Three electrons in a triple well, in one dimension

Three electrons (ħ = m = 1) move in the continuum on the whole line, in the potential v(x) = −5.5 exp(−(x + 2.75)²) − 6 exp(−(x − 0.25)²) − 5 exp(−(x − 2.75)²). They have the softened Coulomb repulsion w(r) = 1/√(r² + 1). E is the lowest doublet, and E′ the lowest quartet.

Bounds, including those on v and orbital energies, are rounded outwards (lower ones down, upper ones up). Gaps come from the printed numbers.

Cutting the line at ±6 with Neumann conditions can only lower E, and v ≥ −0.001 outside. With one, two or three electrons out there, their repulsion dropped and the rest bounded as below, the energy is at least −8.244 − 0.001 = −8.245, −4.521 − 2 × 0.001 = −4.523 or −3 × 0.001 = −0.003. So a lower bound for |x| < 6 holds on the whole line, up to −8.245.

Inside the cuts, orbitals 1 to 5 have energies of at least −4.521, −4.040, −3.679, −2.162, −1.606. Dropping w gives E ≥ −2 × 4.521 − 4.040 = −13.082.

A preliminary trial state gives E ≤ −11.58. Bazley's inequality w ≥ P[P(w + c)⁻¹P]⁻¹P − c holds for any projection P and shift c > 0. If P keeps the orbital products with energy under the cutoff −11.58 + 3c, all others stay at or above −11.58, and a finite matrix gives the bound. Projected singly, the pairs in the orbitals (1,1,2), even or odd under exchange, would trade means for harmonic means:
pair | number | ⟨w⟩ | 1/⟨1/(w + 0.3)⟩ − 0.3
(1,1) even | 1 | 0.872 | 0.852
(1,2) odd | 1.5 | 0.326 − 0.001 ≈ 0.325 | 0.318
(1,2) even | 0.5 | 0.326 + 0.001 ≈ 0.327 | 0.319
First order is about −13.082 + 0.872 + 1.5 × 0.325 + 0.5 × 0.327 ≈ −11.559. The cutoff −10.68 keeps eleven doublets and gives −11.601. The best trial state's main configurations in the first eight orbitals have these uncertified weights.
orbitals | energy | in that matrix's lowest state | in the best trial state
(1,1,2) | −2 × 4.521 − 4.040 = −13.082 | 0.9347 | 0.9276
(1,2,3) | −4.521 − 4.040 − 3.679 = −12.240 | 0.0646 | 0.0701
(1,1,5) | −2 × 4.521 − 1.606 = −10.648 | left out | 0.0010
(1,1,4) | −2 × 4.521 − 2.162 = −11.204 | 0.0003 | 0.0002
(1,2,4) | −4.521 − 4.040 − 2.162 = −10.723 | 0.0002 | 0.0002
all others | – | 0.0002 | 0.0009

Rayleigh–Ritz with walls at ±6 gives upper bounds, and gaps are relative to w's effect, 1.50.
c | cutoff | Neumann states | lower | upper | gap | time
0.3 | −10.68 | 11 | −11.601 | −11.581 | 1.3% | 30 ms
1 | −8.58 | 40 | −11.5897 | −11.5845 | 0.35% | 30 ms
2 | −5.58 | 151 | −11.58643 | −11.58586 | 0.038% | 40 ms
3 | −2.58 | 377 | −11.58612 | −11.58597 | 0.010% | 90 ms
5 | 3.42 | 1096 | −11.586029 | −11.586008 | 0.0014% | 0.61 s
So −11.586029 ≤ E ≤ −11.586008. Removing electrons in turn (the least spin is lowest, by Lieb–Mattis) leaves two electrons in [−8.24372, −8.24371], costing 3.342288 to 3.342319, then one electron in [−4.52029, −4.52028], costing 3.72342 to 3.72344.

The same method encloses the other state.
state | bound without w (inside the cuts) | main orbitals and weight | lower | upper | minus E
lowest quartet | −12.240 | (1,2,3), over 99% | −11.330753 | −11.330741 | [0.255255, 0.255288]

Other repulsions give:
w | E | E′ − E
0.1/√(r² + 1) | [−12.92817, −12.92815] | [0.78125, 0.78129]
0.25/√(r² + 1) | [−12.70065, −12.70061] | [0.69049, 0.69054]
0.5/√(r² + 1) | [−12.32362, −12.32354] | [0.54068, 0.54078]
1.5/√(r² + 1) | [−10.94905, −10.94897] | [0.06735, 0.06745]